Slicing a valley into transverse oscillators

(a) A particle in two dimensions has H = −∇² + V with V = x⁴/2 + 2x³ + 16(y − x²/4)² (ħ²/2m = 1). E₀ is its lowest energy. Bound E₀ from below by solving for y at fixed x, and from above by a trial state.
(b) As in (a), with V = x⁴ + 2x³ + 16(y − x²/4)².
(c) As in (a), with V = 2x⁴ + 2x³ + 16(y − x²/4)².

Bounds are rounded outwards (lower ones down, upper ones up). Gaps and percentages come from the rounded numbers as printed.

(a) At fixed x the y oscillator has energy at least 4. So E₀ is at least the lowest level of a particle on the line, for which now V = x⁴/2 + 2x³ + 4. For real W(x), integrating ‖ψ′ + Wψ‖² by parts gives H = A†A + U, with A = d/dx + W and U = V + W′ − W². As A†A ≥ 0, E₀ ≥ inf U, and a number lies under U if the difference can be written with no negative term.

With W = ax², U = (1/2 − a²)x⁴ + 2x³ + 2ax + 4, and inf U is largest near a = −0.0369. For W = −x²/10,
  W′ = −x/5 and W² = x⁴/100
  U = 49x⁴/100 + 2x³ − x/5 + 4
  U + 10 = 49x⁴/100 + 2x³ − x/5 + 14 = (x + 3)²[(49/100)(x − 47/49)² + 7929/71050] + (484/725)(x + 161/44)² ≥ 0
so E₀ ≥ −10.

With W = bx² + a, U = (1/2 − b²)x⁴ + 2x³ − 2abx² + 2bx + 4 − a², and inf U is largest near a = 3.34 and b = −0.396. For W = 3 − x²/3,
  W′ = −2x/3 and W² = x⁴/9 − 2x² + 9
  U = 7x⁴/18 + 2x³ + 2x² − 2x/3 − 5
  U + 61/8 = 7x⁴/18 + 2x³ + 2x² − 2x/3 + 21/8 = (7/18)(x² + 18x/7 − 1)² + (13/63)(x + 42/13)² + 77/936 ≥ 0
so E₀ ≥ −61/8 > −7.63.

With W = kx² + bx + a, U = (1/2 − k²)x⁴ + (2 − 2bk)x³ − (2ak + b²)x² + (2k − 2ab)x − a² + b + 4, and inf U is largest near a = 2.55, b = −1.09 and k = −0.674. For W = −3x²/5 − 4x/5 + 14/5,
  W′ = −6x/5 − 4/5 and W² = 9x⁴/25 + 24x³/25 − 68x²/25 − 112x/25 + 196/25
  U = 7x⁴/50 + 26x³/25 + 68x²/25 + 82x/25 − 116/25
  U + 27/4 = (x + 3)²[(1/10)(x + 1)² + x²/25] + (4/25)(x + 11/4)² ≥ 0
so E₀ ≥ −27/4 = −6.75.

Upper bound, in the plane. Under ψ², let x and y − κx²/4 be independent Gaussians with variances α and β, and means x₀ and 0. The Gaussian has ⟨H⟩ = 1/(4α) + 1/(4β) + κ²(x₀² + α)/(16β) + x₀⁴/2 + 2x₀³ + 3x₀²α + 6x₀α + 3α²/2 + 16β + (1 − κ)²(x₀⁴ + 6x₀²α + 3α²), and α = 1/5, β = 1/5, κ = 1 and x₀ = −14/5 give E₀ ≤ 5/4 + 5/4 + 201/80 − 14709/1250 + 16/5 < −3.55.

So −6.75 ≤ E₀ ≤ −3.55, a gap of 36% of the zero-point energy (8.99). Numerically (uncertified) E₀ ≈ −4.509. On the same scale the lower bounds −10.00, −7.63 and −6.75 miss it by 61%, 35% and 25%, and the upper by 11%. The problem on the line has its level near −6.600, so slicing causes 93% of the best lower bound's miss.

(b) At fixed x the y oscillator has energy at least 4. So E₀ is at least the lowest level of a particle on the line, for which now V = x⁴ + 2x³ + 4.

With W = ax², U = (1 − a²)x⁴ + 2x³ + 2ax + 4, and inf U is largest near a = −0.266. For W = −x²/4,
  W′ = −x/2 and W² = x⁴/16
  U = 15x⁴/16 + 2x³ − x/2 + 4
  U − 21/8 = 15x⁴/16 + 2x³ − x/2 + 11/8 = (15/16)(x² + 16x/15 − 7/10)² + (59/240)(x + 108/59)² + 347/3776 ≥ 0
so E₀ ≥ 21/8 > 2.62.

With W = bx² + a, U = (1 − b²)x⁴ + 2x³ − 2abx² + 2bx + 4 − a², and inf U is largest near a = 0.590 and b = −0.462. For W = 3/5 − 2x²/5,
  W′ = −4x/5 and W² = 4x⁴/25 − 12x²/25 + 9/25
  U = 21x⁴/25 + 2x³ + 12x²/25 − 4x/5 + 91/25
  U − 269/80 = 21x⁴/25 + 2x³ + 12x²/25 − 4x/5 + 111/400 = (x + 3/2)²[(21/25)(x − 13/42)² + 3/70] + 2x²/75 ≥ 0
so E₀ ≥ 269/80 > 3.36.

Upper bound, in the plane. The Gaussian has ⟨H⟩ = 1/(4α) + 1/(4β) + κ²(x₀² + α)/(16β) + x₀⁴ + 2x₀³ + 6x₀²α + 6x₀α + 3α² + 16β + (1 − κ)²(x₀⁴ + 6x₀²α + 3α²), and α = 3/8, β = 1/8, κ = 3/4 and x₀ = −3/4 give E₀ ≤ 2/3 + 2 + 135/512 − 135/256 + 2 + 513/4096 = 55643/12288 < 4.53.

So 3.36 ≤ E₀ ≤ 4.53, a gap of 19% of the zero-point energy (6.05). Numerically (uncertified) E₀ ≈ 4.360. On the same scale the lower bounds 2.62 and 3.36 miss it by 29% and 17%, and the upper by 2.8%. The problem on the line has its level near 3.974, so slicing causes 39% of the best lower bound's miss.

(c) At fixed x the y oscillator has energy at least 4. So E₀ is at least the lowest level of a particle on the line, for which now V = 2x⁴ + 2x³ + 4.

With W = ax, U = 2x⁴ + 2x³ − a²x² + a + 4, and inf U is largest near a = 0.656. For W = x/2,
  W′ = 1/2 and W² = x²/4
  U = 2x⁴ + 2x³ − x²/4 + 9/2
  U − 33/8 = 2x⁴ + 2x³ − x²/4 + 3/8 = 2(x² + x/2 − 1/4)² + (1/4)(x + 1)² ≥ 0
so E₀ ≥ 33/8 > 4.12.

With W = bx + a, U = 2x⁴ + 2x³ − b²x² − 2abx − a² + b + 4, and inf U is largest near a = 0.385 and b = 1.08. For W = x + 1/3,
  W′ = 1 and W² = x² + 2x/3 + 1/9
  U = 2x⁴ + 2x³ − x² − 2x/3 + 44/9
  U − 9/2 = 2x⁴ + 2x³ − x² − 2x/3 + 7/18 = 2(x² + x/2 − 2/5)² + (1/10)(x + 2/3)² + 11/450 ≥ 0
so E₀ ≥ 9/2 = 4.5.

Upper bound, in the plane. The Gaussian has ⟨H⟩ = 1/(4α) + 1/(4β) + κ²(x₀² + α)/(16β) + 2x₀⁴ + 2x₀³ + 12x₀²α + 6x₀α + 6α² + 16β + (1 − κ)²(x₀⁴ + 6x₀²α + 3α²), and α = 3/10, β = 1/8, κ = 7/10 and x₀ = −1/4 give E₀ ≤ 5/6 + 2 + 1421/16000 + 933/3200 + 2 + 22257/640000 < 5.25.

So 4.50 ≤ E₀ ≤ 5.25, a gap of 14% of the zero-point energy (5.39). Numerically (uncertified) E₀ ≈ 5.184. On the same scale the lower bounds 4.12 and 4.50 miss it by 20% and 13%, and the upper by 1.2%. The problem on the line has its level near 5.080, so slicing causes 15% of the best lower bound's miss.